Quantum free energy of a sextic well with a negative quartic term at T = 1

With ħ and Boltzmann's constant 1, H = p²/2 + V on the whole line, and V = (1/4)x⁶ − (3/4)x⁴ + x². Bound F = −T ln Z, where Z = tr e^(−H/T).

Bounds are rounded outwards (lower ones down, upper ones up), and the gaps between them come from the printed numbers, unless stated otherwise.

Take a Gaussian state centred at 0 with variances 4/9 in x and 5/4 in p. By Wick, ⟨x⁶⟩ = 320/243, ⟨x⁴⟩ = 16/27 and ⟨x²⟩ = 4/9, so ⟨H⟩ = 5/8 + 80/243 − 4/9 + 4/9 = 1855/1944. The variances' product is (n + ½)² = 5/9, and that Bose occupation n gives the entropy S = (n + 1)ln(n + 1) − n ln n ≈ 0.6180. Any state has ⟨H⟩ − TS ≥ F (Gibbs–Bogoliubov), so F ≤ 0.3363.

Oscillator states |n⟩ of frequency 3/2 have ⟨H⟩ = (5/27)n³ − (2/9)n² + (139/108)n + 43/72, whose lowest values are 0.597, 1.847, 3.764, 7.458, 14.042. By Peierls's inequality their Boltzmann factors sum to at most Z, so all those with n ≤ 39 together give F ≤ 0.3123.

From below, V = (7/16)x² + P with P = ((1/4)x²)(x² − 3/2)² ≥ 0. Dropping P lowers every level, and leaves a harmonic well with floor 0 and ω² = 7/8. The floor plus T ln(2 sinh(ω/2T)), about −0.0306, gives F ≥ −0.0306.

Golden–Thompson, tr e^(A+B) ≤ tr e^A e^B, puts F above its classical value: Z ≤ √(T/2π) ∫e^(−V/T). The first factor is 0.39894, and interval arithmetic puts the integral at most 2.185, so F ≥ 0.1373. Keeping ω²x²/2 with the kinetic energy, for ω = 4/3, Mehler's kernel gives Z ≤ √(ω/(2π sinh(ω/T))) ∫exp((κx² − V)/T) with κ = ω²/2 − Tω tanh(ω/2T) ≈ 0.1118. The first factor is 0.34674, and with κ unrounded the integral is at most 2.3535, so F ≥ 0.2032.

Jensen's inequality for paths about their centroid (Feynman–Hibbs) smears V with variance 1/(12T) = 1/12 into (1/4)x⁶ − (7/16)x⁴ + (45/64)x² + 161/2304. The same formula then bounds Z from below, with an integral of at least 1.9313, so F ≤ 0.2608. Binding paths to their centroid with frequency ω = 2 (Feynman–Kleinert) cuts the variance to v = (T/ω²)(u coth u − 1) ≈ 0.07826, where u = ω/2T, and adds T ln(sinh u/u) − ω²v/2 ≈ 0.00492. The potential is then about 0.25x⁶ − 0.4565x⁴ + 0.7167x² + 0.07120. Unrounded, it gives an integral of at least 1.9367, so F ≤ 0.2580.

Another split, picked for its gap in a larger basis, is V = (13/4)x² − 27/4 + P with P = ((1/4)x² + 3/4)(x² − 3)². Now keep P, and let Π project on the harmonic well's lowest states. The levels of ΠHΠ bound F from above. Replacing P by the smaller PΠ(ΠPΠ)⁻¹ΠP (Bazley–Fox) bounds it from below, and changes only finitely many harmonic levels, so the rest sum exactly. Gaps are relative to the estimated mean energy above V's minimum, Δ ≈ 0.999.
states | F ≥ | F ≤ | gap/Δ | time
2 | −0.975 | 0.573 | 155% | <0.01 s
4 | 0.211 | 0.305 | 9.4% | <0.01 s
6 | 0.244 | 0.258 | 1.4% | <0.01 s
8 | 0.2486 | 0.2537 | 0.51% | <0.01 s
12 | 0.24967 | 0.24999 | 0.032% | <0.01 s
16 | 0.249722 | 0.249746 | 0.0024% | <0.01 s
24 | 0.2497292 | 0.2497298 | 6.0×10⁻⁵% | <0.01 s
With 8 states the first levels lie in [0.571, 0.574], [1.760, 1.764], [3.27, 3.33], [5.30, 5.37], [7.57, 8.01]. With the first split, 12 states would leave an unrounded gap of 1.3% of Δ. That split's harmonic bound beats the first row's lower bound.

These are the bounds on F over a range of temperatures, with each simple method's parameters chosen anew.
T | harmonic: F ≥ | classical: F ≥ | Mehler: F ≥ | 24 states | Gaussian: F ≤ | Peierls: F ≤ | Hibbs: F ≤ | Kleinert: F ≤
4 | −5.139 | −3.742 | −3.702 | [−3.654, −3.653] | −3.119 | −3.382 | −3.651 | −3.652
2 | −1.440 | −0.855 | −0.804 | [−0.753, −0.752] | −0.518 | −0.618 | −0.747 | −0.748
1 | −0.031 | 0.137 | 0.203 | [0.249, 0.250] | 0.337 | 0.313 | 0.261 | 0.258
1/2 | 0.384 | 0.394 | 0.485 | [0.525, 0.526] | 0.558 | 0.555 | 0.549 | 0.538
1/4 | 0.461 | 0.384 | 0.535 | [0.569, 0.570] | 0.590 | 0.589 | 0.650 | 0.585